Ranking 5 shapes of H₅⁴⁺

Shape I: Sites 1–5 are fixed at (0,0,0), (0,1,1), (1,1,0), (1,2,1) and (2,1,1), in units of 1.4/√2.
Shape II: Sites 1–5 are fixed at (0,1,1), (1,0,1), (1,1,0), (1,1,1) and (1,1,2), in units of 1.4.
Shape III: Sites 1–5 are fixed at (0,0,1), (0,2,1), (1,1,0), (2,0,1) and (2,2,1), in units of 1.4/√3.
Shape IV: Sites 1–5 are fixed in the xy plane at (0,0), (0,1), (1,1), (2,1) and (3,1), in units of 1.4.
Shape V: Sites 1–5 are fixed in the xy plane at (0,2), (1,1), (2,0), (2,2) and (3,3), with x in units of 0.7 and y in units of 0.7√3.
Each site holds a proton. An electron in ℝ³ has H = −½Δ − Σ Zᵢ/rᵢ in atomic units, Zᵢ being the 5 charges and rᵢ its distances to them. How do I, II, III, IV and V rank by the ground energy E, and by E + U with the nuclear repulsion U?

Bounds are rounded outwards (lower ones down, upper ones up). Differences and the percentage come from the printed bounds.

First, each one's point group, its repulsion, and the upper bound from an atomic orbital exp(−Zᵢrᵢ) on the best site:
I (C₁): U = 7/1.4 + 1/√3.92 + 2/√5.88 is in [6.3298, 6.3299]. Site 3 feels the potential 4/1.4 ≈ 2.86, and gives E ≤ −2.94.
II (C₂v): U = 4/1.4 + 5/√3.92 + 1/2.8 is in [5.7396, 5.7397]. Site 4 feels the potential 4/1.4 ≈ 2.86, and gives E ≤ −2.94.
III (C₄v): U = 4/1.4 + 4/√(7.84/3) + 2/√(15.68/3) is in [6.2063, 6.2064]. Site 3 is as in I.
IV (Cs): U = 4/1.4 + 1/√3.92 + 2/2.8 + 1/√9.8 + 1/4.2 + 1/√19.6 is in [4.8599, 4.8600]. Site 3 feels the potential 2/1.4 + 1/1.98 + 1/2.8 ≈ 2.29, and gives E ≤ −2.54.
V (Cs): U = 5/1.4 + 2/√5.88 + 2/2.8 + 1/√13.72 is in [5.3804, 5.3805]. Site 4 feels the potential 3/1.4 + 1/2.42 ≈ 2.56, and gives E ≤ −2.73.

By Lieb's monotonicity theorem, E can't fall if none of the 10 distances shrinks.
E(I) ≤ E(IV): going from one to the other stretches R₁₃ from 1.4 to 1.98, R₁₄ from 2.42 to 3.13, R₁₅ from 2.42 to 4.43, R₂₄ from 1.4 to 2.8, R₂₅ from 1.98 to 4.2 and R₃₅ from 1.4 to 2.8.
E(I) ≤ E(V): sending I's sites 1–5 to V's 1, 2, 4, 3, 5 stretches R₁₄ from 2.42 to 2.8, R₂₅ from 1.98 to 2.8, R₃₄ from 1.4 to 2.42 and R₄₅ from 1.4 to 3.70.

Write E = −k²/2. Relative to −½Δ + k²/2, each k/rᵢ has the eigenvalue 1/n on the nth shell of Sturmians (hydrogen orbitals with exponent k) about its site. Raising these to 1/(N+1) past shell N can only strengthen the attraction, and dropping them only weaken it, so finite matrices enclose E (Birman–Schwinger). The table has these enclosures, and how many of the 10 pairs they order.
N | I | II | III | IV | V | by E | by E+U | time
2 | [−3.69, −2.72] | [−3.51, −2.47] | [−3.64, −2.69] | [−3.29, −1.96] | [−3.46, −2.26] | 0 | 0 | 50 ms
4 | [−3.517, −3.453] | [−3.318, −3.258] | [−3.481, −3.429] | [−2.86, −2.60] | [−3.15, −2.98] | 9 | 9 | 70 ms
6 | [−3.504, −3.485] | [−3.305, −3.286] | [−3.469, −3.451] | [−2.814, −2.757] | [−3.121, −3.091] | 10 | 10 | 0.2 s
9 | [−3.4990, −3.4925] | [−3.2996, −3.2929] | [−3.4640, −3.4577] | [−2.803, −2.789] | [−3.1144, −3.1055] | 10 | 10 | 1.7 s

With the best bounds above, the differences in E are III − I in [0.028, 0.042], II − III in [0.158, 0.172], V − II in [0.178, 0.195] and IV − V in [0.302, 0.326]. So I < III < II < V < IV. The widest enclosure is 2.0% of the least difference between I and IV, 0.6895. The differences in E + U are V − IV in [0.195, 0.219], II − V in [0.165, 0.181], III − II in [0.295, 0.309] and I − III in [0.082, 0.096]. So IV < V < II < III < I.